Traces of powers of H for six Pauli strings on three qubits

Each site has a spin ½ with Pauli matrices X, Y, Z, and a string is a product of these. From symmetries and four moments of the spectrum, bound the lowest eigenvalue E₀ of
  (a) H = X₁ − 2Z₁Z₂ + Z₁Z₃ + 2Y₂X₃ + 2Y₂Z₃ + X₁X₂Y₃
  (b) H = X₁ + 2Z₁Z₂ + Z₁Z₃ + Y₂X₃ + Y₂Z₃ + 2X₁X₂Y₃
  (c) H = X₁ − 2Z₁Z₂ + 2Z₁Z₃ + 2Y₂X₃ + 2Y₂Z₃ + X₁X₂Y₃

Bounds are rounded outwards (lower ones down, upper ones up). Percentages come from the rounded numbers as printed.

(a) Let τ be the trace divided by 8, which picks out the constant term. Then τ(H) = 0 and τ(H²) = 1 + 4 + 1 + 4 + 4 + 1 = 15. The commuting pairs give
  2(X₁)(2Y₂X₃) = 4X₁Y₂X₃
  2(X₁)(2Y₂Z₃) = 4X₁Y₂Z₃
  2(X₁)(X₁X₂Y₃) = 2X₂Y₃
  2(−2Z₁Z₂)(Z₁Z₃) = −4Z₂Z₃
  2(−2Z₁Z₂)(X₁X₂Y₃) = 4Y₁Y₂Y₃
  2(Z₁Z₃)(2Y₂Z₃) = 4Z₁Y₂
  2(Z₁Z₃)(X₁X₂Y₃) = 2Y₁X₂X₃
  2(2Y₂X₃)(X₁X₂Y₃) = 4X₁Z₂Z₃
  2(2Y₂Z₃)(X₁X₂Y₃) = −4X₁Z₂X₃
so H² = 15 + 4X₁Y₂X₃ + 4X₁Y₂Z₃ + 2X₂Y₃ − 4Z₂Z₃ + 4Y₁Y₂Y₃ + 4Z₁Y₂ + 2Y₁X₂X₃ + 4X₁Z₂Z₃ − 4X₁Z₂X₃. Pairing equal strings, τ(H³) = 0 and τ(H⁴) = 15² + 4² + 4² + 2² + 4² + 4² + 4² + 2² + 4² + 4² = 345.

By Samuelson's inequality, a value taken by a fraction w of a list is within √(variance·(1/w − 1)) of its mean. With w = 1/8, E₀ ≥ −√(15·7) = −√105 ≥ −10.2470.

The same inequality holds for the spectrum of (H − 1)². For (H − a)², the mean is τ(H²) + a² and the variance is τ(H⁴) − τ(H²)² − 4aτ(H³) + 4a²τ(H²). Here the mean is 15 + 1 = 16 and the variance is 345 − 225 + 60 = 180. So (E₀ − 1)² ≤ 16 + √(180·7) = 16 + 6√35, and E₀ ≥ −6.1762.

The best mixed state proportional to (H − b)² has as its energy the lower root of τ(H²)x² − τ(H³)x − τ(H²)². From 15x² − 225 = 0, E₀ ≤ −√15 ≤ −3.8729. To do better, take the state (unnormalized, with Z = 1 on ↑):
  −i|↑↑↑⟩ − 7i|↑↑↓⟩ − 3|↑↓↑⟩ + 2|↑↓↓⟩ + 2i|↓↑↑⟩ + 3i|↓↑↓⟩ + 7|↓↓↑⟩ − |↓↓↓⟩ on sites 1, 2 and 3, with ⟨X₁⟩ = −46/63, ⟨Z₁Z₂⟩ = 37/63, ⟨Z₁Z₃⟩ = −43/63, ⟨Y₂X₃⟩ = −38/63, ⟨Y₂Z₃⟩ = −34/63, ⟨X₁X₂Y₃⟩ = −1
This gives ⟨H⟩ = −46/63 − 2·(37/63) − 43/63 + 2·(−38/63) + 2·(−34/63) − 1 = −370/63 ≤ −5.8730.

Hence −6.1762 ≤ E₀ ≤ −5.8730, a gap of 5.2% of the trial energy's depth below the spectrum's mean (at 0). Numerically (uncertified) E₀ ≈ −5.8783, so the lower bound has 98% of the slack.

(b) Here τ(H²) = 1 + 4 + 1 + 1 + 1 + 4 = 12. The commuting pairs give
  2(X₁)(Y₂X₃) = 2X₁Y₂X₃
  2(X₁)(Y₂Z₃) = 2X₁Y₂Z₃
  2(X₁)(2X₁X₂Y₃) = 4X₂Y₃
  2(2Z₁Z₂)(Z₁Z₃) = 4Z₂Z₃
  2(2Z₁Z₂)(2X₁X₂Y₃) = −8Y₁Y₂Y₃
  2(Z₁Z₃)(Y₂Z₃) = 2Z₁Y₂
  2(Z₁Z₃)(2X₁X₂Y₃) = 4Y₁X₂X₃
  2(Y₂X₃)(2X₁X₂Y₃) = 4X₁Z₂Z₃
  2(Y₂Z₃)(2X₁X₂Y₃) = −4X₁Z₂X₃
so H² = 12 + 2X₁Y₂X₃ + 2X₁Y₂Z₃ + 4X₂Y₃ + 4Z₂Z₃ − 8Y₁Y₂Y₃ + 2Z₁Y₂ + 4Y₁X₂X₃ + 4X₁Z₂Z₃ − 4X₁Z₂X₃. Pairing equal strings, τ(H³) = 0 and τ(H⁴) = 12² + 2² + 2² + 4² + 4² + 8² + 2² + 4² + 4² + 4² = 300.

With w = 1/8, E₀ ≥ −√(12·7) = −2√21 ≥ −9.1652.

The same inequality holds for the spectrum of (H − 3/2)². Here the mean is 12 + 9/4 = 57/4 and the variance is 300 − 144 + 108 = 264. So (E₀ − 3/2)² ≤ 57/4 + √(264·7) = 57/4 + 2√462, and E₀ ≥ −6.0657.

From 12x² − 144 = 0, E₀ ≤ −2√3 ≤ −3.4641. To do better, take the state:
  |↑↑↓⟩ − i|↑↓↑⟩ + 3i|↑↓↓⟩ − 3|↓↑↑⟩ − |↓↑↓⟩ + i|↓↓↑⟩ on sites 1, 2 and 3, with ⟨X₁⟩ = ⟨Y₂X₃⟩ = −2/11, ⟨Z₁Z₂⟩ = ⟨Z₁Z₃⟩ = −9/11, ⟨Y₂Z₃⟩ = −6/11, ⟨X₁X₂Y₃⟩ = −1
This gives ⟨H⟩ = −2/11 + 2·(−9/11) − 9/11 − 2/11 − 6/11 + 2·(−1) = −59/11 ≤ −5.3636.

Hence −6.0657 ≤ E₀ ≤ −5.3636, a gap of 13% of the trial energy's depth below the spectrum's mean (at 0). Numerically E₀ ≈ −5.3859, so the lower bound has 97% of the slack.

(c) Here τ(H²) = 1 + 4 + 4 + 4 + 4 + 1 = 18. The commuting pairs give
  2(X₁)(2Y₂X₃) = 4X₁Y₂X₃
  2(X₁)(2Y₂Z₃) = 4X₁Y₂Z₃
  2(X₁)(X₁X₂Y₃) = 2X₂Y₃
  2(−2Z₁Z₂)(2Z₁Z₃) = −8Z₂Z₃
  2(−2Z₁Z₂)(X₁X₂Y₃) = 4Y₁Y₂Y₃
  2(2Z₁Z₃)(2Y₂Z₃) = 8Z₁Y₂
  2(2Z₁Z₃)(X₁X₂Y₃) = 4Y₁X₂X₃
  2(2Y₂X₃)(X₁X₂Y₃) = 4X₁Z₂Z₃
  2(2Y₂Z₃)(X₁X₂Y₃) = −4X₁Z₂X₃
so H² = 18 + 4X₁Y₂X₃ + 4X₁Y₂Z₃ + 2X₂Y₃ − 8Z₂Z₃ + 4Y₁Y₂Y₃ + 8Z₁Y₂ + 4Y₁X₂X₃ + 4X₁Z₂Z₃ − 4X₁Z₂X₃. Pairing equal strings, τ(H³) = 0 and τ(H⁴) = 18² + 4² + 4² + 2² + 8² + 4² + 8² + 4² + 4² + 4² = 552.

With w = 1/8, E₀ ≥ −√(18·7) = −3√14 ≥ −11.2250.

The same inequality holds for the spectrum of (H − 3/2)². Here the mean is 18 + 9/4 = 81/4 and the variance is 552 − 324 + 162 = 390. So (E₀ − 3/2)² ≤ 81/4 + √(390·7) = 81/4 + √2730, and E₀ ≥ −7.0147.

From 18x² − 324 = 0, E₀ ≤ −3√2 ≤ −4.2426. To do better, take the state:
  −3i|↑↑↓⟩ − |↑↓↑⟩ + |↑↓↓⟩ + i|↓↑↑⟩ + i|↓↑↓⟩ + 3|↓↓↑⟩ on sites 1, 2 and 3, with ⟨X₁⟩ = ⟨Y₂X₃⟩ = ⟨Y₂Z₃⟩ = −6/11, ⟨Z₁Z₂⟩ = 7/11, ⟨Z₁Z₃⟩ = −9/11, ⟨X₁X₂Y₃⟩ = −1
This gives ⟨H⟩ = −6/11 − 2·(7/11) + 2·(−9/11) + 2·(−6/11) + 2·(−6/11) − 1 = −73/11 ≤ −6.6363.

Hence −7.0147 ≤ E₀ ≤ −6.6363, a gap of 5.7% of the trial energy's depth below the spectrum's mean (at 0). Numerically E₀ ≈ −6.6539, so the lower bound has 95% of the slack.